Symmetry sectors of spinless fermions on the complete graph of five sites

The bonds ⟨ij⟩ are 1–2, 1–3, 1–4, 1–5, 2–3, 2–4, 2–5, 3–4, 3–5, 4–5. N fermions have H = Σ [V nᵢnⱼ − t(cᵢ†cⱼ + cⱼ†cᵢ)]. Enclose the lowest eigenvalue E₀, and find its symmetry, for
  (a) N = 2; t = −1; V = 6
  (b) N = 2; t = −1; V = 2
  (c) N = 2; t = −2; V = 3
  (d) N = 2; t = 3; V = −1

(a) Label each site by its occupation, and order the creation operators by site. A symmetry relabels them, and reordering gives a sign. Split the 10 states by their signs under the site swap (1 2)(3 4) and the site swap (1 3)(2 4). In a sector, the amplitudes of a few configurations fix the rest, and each row below gives Hψ at one of them.

Sector (+ +), on 10001: one level, 9.

Sector (+ −), on 10100, 10010, 10001: [[6, 2, 2], [2, 6, 2], [1, 1, 5]]. Its characteristic polynomial is x³ − 17x² + 88x − 144 = (x − 9)(x − 4)². The lowest root is 4.

Sector (− +), on 11000, 10010, 10001: [[6, 2, 2], [2, 6, 2], [1, 1, 5]]. Its polynomial is that of (+ −).

Sector (− −), on 11000, 10100, 10001: [[6, 2, 2], [2, 6, 2], [1, 1, 5]]. Its polynomial is that of (+ −).

So E₀ = 4, in sectors (+ −), (− +) and (− −). Every level of the other sector is at least 5.00 higher. A bound from the fully symmetric sector alone would have been false.

(b) Split the 10 states by their signs under the site swap (1 2)(3 4) and the site swap (1 3)(2 4).

Sector (+ +), on 10001: one level, 5.

Sector (+ −), on 10100, 10010, 10001: [[2, 2, 2], [2, 2, 2], [1, 1, 1]]. Its polynomial is x³ − 5x² = x²(x − 5). The lowest root is 0.

Sector (− +), on 11000, 10010, 10001: [[2, 2, 2], [2, 2, 2], [1, 1, 1]]. Its polynomial is that of (+ −).

Sector (− −), on 11000, 10100, 10001: [[2, 2, 2], [2, 2, 2], [1, 1, 1]]. Its polynomial is that of (+ −).

So E₀ = 0, in sectors (+ −), (− +) and (− −). Every level of the other sector is at least 5.00 higher. A bound from the fully symmetric sector alone would have been false.

(c) Split the 10 states by their signs under the site swap (1 2)(3 4) and the site swap (1 3)(2 4).

Sector (+ +), on 10001: one level, 9.

Sector (+ −), on 10100, 10010, 10001: [[3, 4, 4], [4, 3, 4], [2, 2, 1]]. Its polynomial is x³ − 7x² − 17x − 9 = (x − 9)(x + 1)². The lowest root is −1.

Sector (− +), on 11000, 10010, 10001: [[3, 4, 4], [4, 3, 4], [2, 2, 1]]. Its polynomial is that of (+ −).

Sector (− −), on 11000, 10100, 10001: [[3, 4, 4], [4, 3, 4], [2, 2, 1]]. Its polynomial is that of (+ −).

So E₀ = −1, in sectors (+ −), (− +) and (− −). Every level of the other sector is at least 10.00 higher. A bound from the fully symmetric sector alone would have been false.

(d) Split the 10 states by their signs under the site swap (1 2)(3 4) and the site swap (1 3)(2 4).

Sector (+ +), on 10001: one level, −10.

Sector (+ −), on 10100, 10010, 10001: [[−1, −6, −6], [−6, −1, −6], [−3, −3, 2]]. Its polynomial is x³ − 75x + 250 = (x − 5)²(x + 10). The lowest root is −10.

Sector (− +), on 11000, 10010, 10001: [[−1, −6, −6], [−6, −1, −6], [−3, −3, 2]]. Its polynomial is that of (+ −).

Sector (− −), on 11000, 10100, 10001: [[−1, −6, −6], [−6, −1, −6], [−3, −3, 2]]. Its polynomial is that of (+ −).

So E₀ = −10, in sectors (+ +), (+ −), (− +) and (− −).